Building Bazley's bound for ¹A₁, ³B₂ and ¹B₂ in He₂H₂⁴⁺ (centred triangle, R = 1.5 bohr)

Two electrons move in the continuum around fixed nuclei: He(1), He(2) and H(2) form an equilateral triangle, at a distance R from H(1) at its centre, where R = 1.5. In atomic units Ĥ = h₁ + h₂ + 1/r₁₂, with h = −∇²/2 − 1/r_H(1) − 2/r_He(1) − 2/r_He(2) − 1/r_H(2). Energies omit the nuclear repulsion, 1/1.5 + 2·2/1.5 + 2·2/2.598 + 4/2.598 ≈ 6.413. The point group is C2v, with H(1) at (0, 0, 0.25), He(1) at (0, 1.30, −0.50), He(2) at (0, −1.30, −0.50) and H(2) at (0, 0, 1.75). In each of the sectors ¹A₁ (totally symmetric), ³B₂ (transforming like y) and ¹B₂, the levels are E₀ ≤ E₁ ≤ …, with each multiplet counted once. Which configurations carry the lower bound on E₀?

Bounds are rounded outwards (lower ones down, upper ones up). Gaps and percentages come from the printed numbers.

The states of h below −0.85 are counted by the eigenvalues above 1 of its Birman–Schwinger kernel. Expanding that in 2024 Sturmians, with a bound on the rest, shows that eigenvalue number 29 is at most 0.975, so there are only 28: 12×a₁ + 7×b₂ + 6×b₁ + 3×a₂. Gaussian orbitals |i⟩ approximate those, and 3×b₂ + 3×a₁ + b₁ + a₂ more, marked °, allow for correlation. Bounds on their residuals prove h ≥ Σ eᵢ|i⟩⟨i| − 0.85(1 − P), where P projects on all 36. These are the main ones used below, with their radius about the centre of charge, their mean inverse distance from each kind of centre (which shows where they sit) and their e:

orbital | √⟨r²⟩ | ⟨1/r_H(1)⟩ | ⟨1/r_He(1)⟩ | ⟨1/r_H(2)⟩ | e
1a₁ | 1.33 | 0.98 | 1.04 | 0.47 | −4.096
1b₂ | 1.55 | 0.69 | 1.25 | 0.40 | −3.754
2a₁ | 1.52 | 1.08 | 0.74 | 0.82 | −2.953
3a₁ | 1.86 | 0.80 | 0.63 | 0.69 | −2.299
4a₁ | 2.2 | 0.59 | 0.52 | 0.57 | −1.958
2b₂ | 2.1 | 0.59 | 0.54 | 0.54 | −1.893
5a₁ | 2.6 | 0.47 | 0.46 | 0.53 | −1.676
3b₂ | 3.0 | 0.42 | 0.48 | 0.30 | −1.583
7a₁ | 3.2 | 0.41 | 0.39 | 0.41 | −1.293
7b₂ | 5.0 | 0.27 | 0.28 | 0.21 | −0.925
15a₁° | 3.1 | 0.75 | 0.67 | 0.67 | −0.329
10b₂° | 3.3 | 0.52 | 0.82 | 0.34 | −0.322

Without repulsion a configuration has its bare energy, the sum of its e. A state with an electron outside P is only known to lie above −4.096 − 0.85 = −4.946, a ceiling on every bound from these orbitals. Bazley's projection restores part of the repulsion: by Cauchy–Schwarz, 1/r₁₂ is at least the operator that is (Q r₁₂ Q)⁻¹ on a set Q of configurations and 0 elsewhere, so that replacement lowers every level. A bound is set either by an eigenvalue of the matrix inside Q or by something left outside. Q starts from the lowest configuration. Each later step adds the lowest one outside if that holds the bound down, and otherwise the one that gains most at that step. The first few give a certificate: with their bare energies D on a diagonal and a rounded matrix M ≥ Q r₁₂ Q, completing squares in D + M⁻¹ − x leaves as many negative ones as there are eigenvalues below x. That is done with the exact M⁻¹ and shown rounded, without terms under 0.0005, and rounding M and x can leave it a little below the table's row for the same configurations. The conclusions use each table's last row, and not these short certificates.

¹A₁ has 15·16/2 (a₁⊗a₁) + 10·11/2 (b₂⊗b₂) + 7·8/2 (b₁⊗b₁) + 4·5/2 (a₂⊗a₂) = 213 configurations. From above, 256 correlated Gaussians give −7.5260, which leaves 0.6660 to recover from bare (1a₁)².

added to Q | its bare energy | bound set by | E₀ ≥ | recovered
(1a₁)² | −4.096 − 4.096 = −8.192 | Q's matrix | −7.590 | 90.4%
1a₁ 3a₁ | −4.096 − 2.299 = −6.395 | Q's matrix | −7.579 | 92.0%
(1b₂)² | −3.754 − 3.754 = −7.508 | Q's matrix | −7.572 | 93.1%
(2a₁)² | −2.953 − 2.953 = −5.906 | Q's matrix | −7.570 | 93.4%
1a₁ 5a₁ | −4.096 − 1.676 = −5.772 | Q's matrix | −7.567 | 93.8%
1a₁ 4a₁ | −4.096 − 1.958 = −6.054 | Q's matrix | −7.565 | 94.1%
1a₁ 15a₁° | −4.096 − 0.329 = −4.425 | Q's matrix | −7.564 | 94.3%
all 213 |  | Q's matrix | −7.546 | 97.0%

For the first three, with x = −7.573:

rows of M | rows of M⁻¹, to four decimals | diagonal of D + M⁻¹ − x
1.661  −0.294  −0.596 | 0.6883  0.0606  0.2104 | 0.0693
−0.294  2.054  0.370 | 0.0606  0.5105  −0.0829 | 1.6885
−0.596  0.370  1.843 | 0.2104  −0.0829  0.6273 | 0.6923

The quadratic form is about 1.688(v₂ + 0.036v₁ − 0.049v₃)² + 0.688(v₃ + 0.310v₁)² + 0.0009v₁². Outside Q nothing is below 1a₁ 2a₁ at −7.049, so E₀ ≥ −7.573, against the table's −7.572.

³B₂ has 15·10 (a₁⊗b₂) + 7·4 (b₁⊗a₂) = 178 configurations. From above, 256 correlated Gaussians give −7.3918, which leaves 0.4582 to recover from bare 1a₁ 1b₂.

added to Q | its bare energy | bound set by | E₀ ≥ | recovered
1a₁ 1b₂ | −4.096 − 3.754 = −7.850 | Q's matrix | −7.429 | 91.9%
1b₂ 3a₁ | −3.754 − 2.299 = −6.053 | Q's matrix | −7.418 | 94.3%
1b₂ 2a₁ | −3.754 − 2.953 = −6.707 | Q's matrix | −7.412 | 95.6%
1a₁ 3b₂ | −4.096 − 1.583 = −5.679 | Q's matrix | −7.410 | 96.0%
1a₁ 10b₂° | −4.096 − 0.322 = −4.418 | Q's matrix | −7.409 | 96.2%
1a₁ 7b₂ | −4.096 − 0.925 = −5.021 | Q's matrix | −7.408 | 96.5%
1b₂ 7a₁ | −3.754 − 1.293 = −5.047 | Q's matrix | −7.407 | 96.7%
all 178 |  | Q's matrix | −7.401 | 98.0%

For the first three, with x = −7.414:

rows of M | rows of M⁻¹, to four decimals | diagonal of D + M⁻¹ − x
2.38  −0.44  −0.31 | 0.4441  0.0841  0.0641 | 0.0081
−0.44  2.40  −0.10 | 0.0841  0.4333  0.0304 | 1.7943
−0.31  −0.10  2.28 | 0.0641  0.0304  0.4486 | 1.1556

The quadratic form is about 1.794(v₂ + 0.047v₁ + 0.017v₃)² + 1.155(v₃ + 0.054v₁)² + 0.0007v₁². Outside Q nothing is below 1a₁ 2b₂ at −5.989, so E₀ ≥ −7.414, against the table's −7.412.

¹B₂ has 15·10 (a₁⊗b₂) + 7·4 (b₁⊗a₂) = 178 configurations. From above, 256 correlated Gaussians give −6.8505, which leaves 0.9995 to recover from bare 1a₁ 1b₂.

added to Q | its bare energy | bound set by | E₀ ≥ | recovered
1a₁ 1b₂ | −4.096 − 3.754 = −7.850 | Q's matrix | −7.004 | 84.6%
1b₂ 2a₁ | −3.754 − 2.953 = −6.707 | Q's matrix | −6.989 | 86.1%
1a₁ 3b₂ | −4.096 − 1.583 = −5.679 | Q's matrix | −6.978 | 87.2%
1b₂ 4a₁ | −3.754 − 1.958 = −5.712 | Q's matrix | −6.972 | 87.8%
1a₁ 10b₂° | −4.096 − 0.322 = −4.418 | Q's matrix | −6.967 | 88.3%
1a₁ 7b₂ | −4.096 − 0.925 = −5.021 | Q's matrix | −6.960 | 89.0%
1b₂ 5a₁ | −3.754 − 1.676 = −5.430 | Q's matrix | −6.955 | 89.5%
all 178 |  | Q's matrix | −6.909 | 94.1%

For the first three, with x = −6.979:

rows of M | rows of M⁻¹, to four decimals | diagonal of D + M⁻¹ − x
1.182  −0.330  −0.250 | 0.9023  0.1503  0.0675 | 0.0313
−0.330  1.905  0.168 | 0.1503  0.5526  −0.0186 | 0.8246
−0.250  0.168  2.968 | 0.0675  −0.0186  0.3437 | 1.6437

The quadratic form is about 1.644(v₃ + 0.041v₁ − 0.011v₂)² + 0.824(v₂ + 0.183v₁)² + 0.0008v₁². Outside Q nothing is below 1b₂ 3a₁ at −6.053, so E₀ ≥ −6.979, against the table's −6.978.

Taking out of the full Q every configuration with an orbital of one symmetry lowers the bounds by:

orbitals | ¹A₁ | ³B₂ | ¹B₂
a₁ | 0.646 (to bare (1a₁)²) | 0.449 (to bare 1a₁ 1b₂) | 0.941 (to bare 1a₁ 1b₂)
b₂ | 0.008 | 0.449 (to bare 1a₁ 1b₂) | 0.941 (to bare 1a₁ 1b₂)
b₁ | 0.002 | 0.001 | 0.007
a₂ | under 0.001 | 0.001 | 0.007

The full bounds took 55 s. In the vector that attains each (uncertified), the slack comes from the projected repulsion and from replacing h by e. Those two parts reach from the unrounded bound up to that vector's own true energy, and so need not add up to the gap to the Gaussians' upper bound. That gap is also given relative to the ionization energy (the ion's ground energy, from a separate trial function, less this level's upper bound: −4.094 + 7.526 = 3.432 for ¹A₁, −4.094 + 7.391 = 3.297 for ³B₂, −4.094 + 6.850 = 2.756 for ¹B₂).

sector | leading weights | true − projected repulsion | ⟨h₁ + h₂⟩ − bare | gap
¹A₁ | (1a₁)² 0.880, (1b₂)² 0.112, 1a₁ 3a₁ 0.0032 | 0.5744 − 0.5554 = 0.0190 | 0.0046 | 0.0200 (0.58%)
³B₂ | 1a₁ 1b₂ 0.993, 1b₂ 2a₁ 0.0033, 1b₂ 3a₁ 0.0024 | 0.4430 − 0.4389 = 0.0041 | 0.0055 | 0.0092 (0.28%)
¹B₂ | 1a₁ 1b₂ 0.936, 1b₂ 2a₁ 0.050, 1a₁ 3b₂ 0.0049 | 0.9167 − 0.8502 = 0.0665 | 0.0064 | 0.0585 (2.1%)